Temple and Lehmann bounds for a power-law potential in the s wave

In the continuum in three dimensions, H = −∇² + V(r) (ħ = 1, mass ½), with V(r) = r³. Bound the lowest level E with ℓ = 0, using N-term polynomials in r times r e^(−1.75r) or in r² times r e^(−0.7r²) as reduced radial functions. Errors are relative to the kinetic energy.

Bounds are rounded outwards (lower ones down, upper ones up), and Temple's parameter ρ is rounded down. Errors and the gap come from the printed numbers.

Temple's bound, E ≥ ⟨H⟩ − σ²/(ρ − ⟨H⟩) with σ² = ⟨H²⟩ − ⟨H⟩², follows from (H − E)(H − ρ) ≥ 0. It needs a ρ above ⟨H⟩ and no higher than the rest of this sector's spectrum. Interval arithmetic shows V ≥ −1.757 + 2.2801r². That harmonic potential, a constant plus b²r² with b = 1.51, adds b(4n + 3) to that constant for n nodes. It therefore has its second level at −1.757 + 1.51·7 ≈ 8.813, so take ρ = 8.813. For reference, node counting gives 3.45056268 < E < 3.45056270, with a kinetic energy near 2.07. The tables give the N-term Ritz upper bound, that state's variance and Temple bound, and Lehmann's lower bound. Brackets give errors from the middle of the node count's interval.

For u = r e^(−1.75r), Hu/u = 3.5/r − 3.0625 + r³. ⟨1/r⟩ = 7/4 = 1.75 and ⟨r³⟩ = 480/343 ≈ 1.39942, so ⟨H⟩ ≈ 4.46192. The square is 12.25/r² − 21.4375/r + 9.37890625 + 7r² − 6.125r³ + r⁶, so ⟨H²⟩ ≈ 75.03 − 37.52 + 9.38 + 6.86 − 8.57 + 10.97 ≈ 56.15 and σ² ≈ 36.24. Temple subtracts 36.24/4.351 ≈ 8.329.
With u normalized and ru added, the matrices of 1, H and H² are S ≈ [[1, 0.857143], [0.857143, 0.979592]], H ≈ [[4.46192, 3.274], [3.274, 5.798]] and G ≈ [[56.1471, 12.8429], [12.8429, 88.3609]]. From the unrounded entries, Ritz's equation is λ² − 18.6048λ + 61.8671 ≈ 0. Lehmann's bound, the best Temple bound in the span, is the root below ρ of det(G − ρH − λ(H − ρS)), here λ² − 57.9841λ − 61.9436 ≈ 0.
N | Ritz | its σ² | its Temple bound | Lehmann
1 | 4.47 (49%) | 36.2 | −3.87 (354%) | −3.87 (354%)
2 | 4.34 (43%) | 26.25 | −1.53 (241%) | −1.05 (217%)
3 | 3.63 (8.7%) | 9.02 | 1.88 (76%) | 2.78 (32%)
4 | 3.5502 (4.8%) | 8.055 | 2.01 (70%) | 3.10 (17%)
6 | 3.474 (1.1%) | 3.28 | 2.85 (29%) | 3.31 (6.8%)
8 | 3.4599 (0.45%) | 1.66 | 3.14 (15%) | 3.400 (2.4%)
At N = 8 (30 ms), the Ritz state's innermost 1% of probability carries 55% of σ², and its outermost 1% carries 36%.

For u = r e^(−0.7r²), Hu/u = 4.2 − 1.96r² + r³. ⟨r²⟩ = 15/14 ≈ 1.07142857 and ⟨r³⟩ = 20√35/(49√π) ≈ 1.36236351, so ⟨H⟩ ≈ 3.462364. The square is 17.64 − 16.464r² + 8.4r³ + 3.8416r⁴ − 3.92r⁵ + r⁶, so ⟨H²⟩ ≈ 17.6400 − 17.6400 + 11.4439 + 7.3500 − 11.4439 + 4.7832 ≈ 12.1332 and σ² ≈ 0.1452. Temple subtracts 0.1452/5.351 ≈ 0.02714.
Adding r²u gives S ≈ [[1, 1.07143], [1.07143, 1.91327]], H ≈ [[3.46236, 3.66935], [3.66935, 11.2874]] and G ≈ [[12.1332, 12.7495], [12.7495, 86.1395]]. From the unrounded entries, Ritz's equation is λ² − 13.1306λ + 33.4729 ≈ 0. Lehmann's is λ² − 14.9432λ + 39.5494 ≈ 0.
N | Ritz | its σ² | its Temple bound | Lehmann
1 | 3.463 (0.60%) | 0.145 | 3.435 (0.75%) | 3.435 (0.75%)
2 | 3.4621 (0.56%) | 0.148 | 3.434 (0.80%) | 3.437 (0.66%)
3 | 3.4512721 (0.034%) | 0.01540 | 3.4483 (0.11%) | 3.4486 (0.095%)
4 | 3.4505666 (0.00019%) | 0.000151 | 3.450538 (0.0012%) | 3.450540 (0.0011%)
6 | 3.45056297 (0.000014%) | 0.0000129 | 3.4505605 (0.00011%) | 3.4505605 (0.00011%)
8 | 3.45056285 (7.7×10⁻⁶%) | 8.89×10⁻⁶ | 3.4505611 (0.000077%) | 3.4505612 (0.000072%)
At N = 8 (30 ms), the Ritz state's innermost 1% of probability carries 21% of σ², and its outermost 1% carries 30%. The node count's ρ = 9.52 would take Lehmann's bound to 3.4505614 (0.000062%).

With ρ = 8.813, the tables give at best 3.4505612 ≤ E ≤ 3.45056285, a gap of 0.000080%.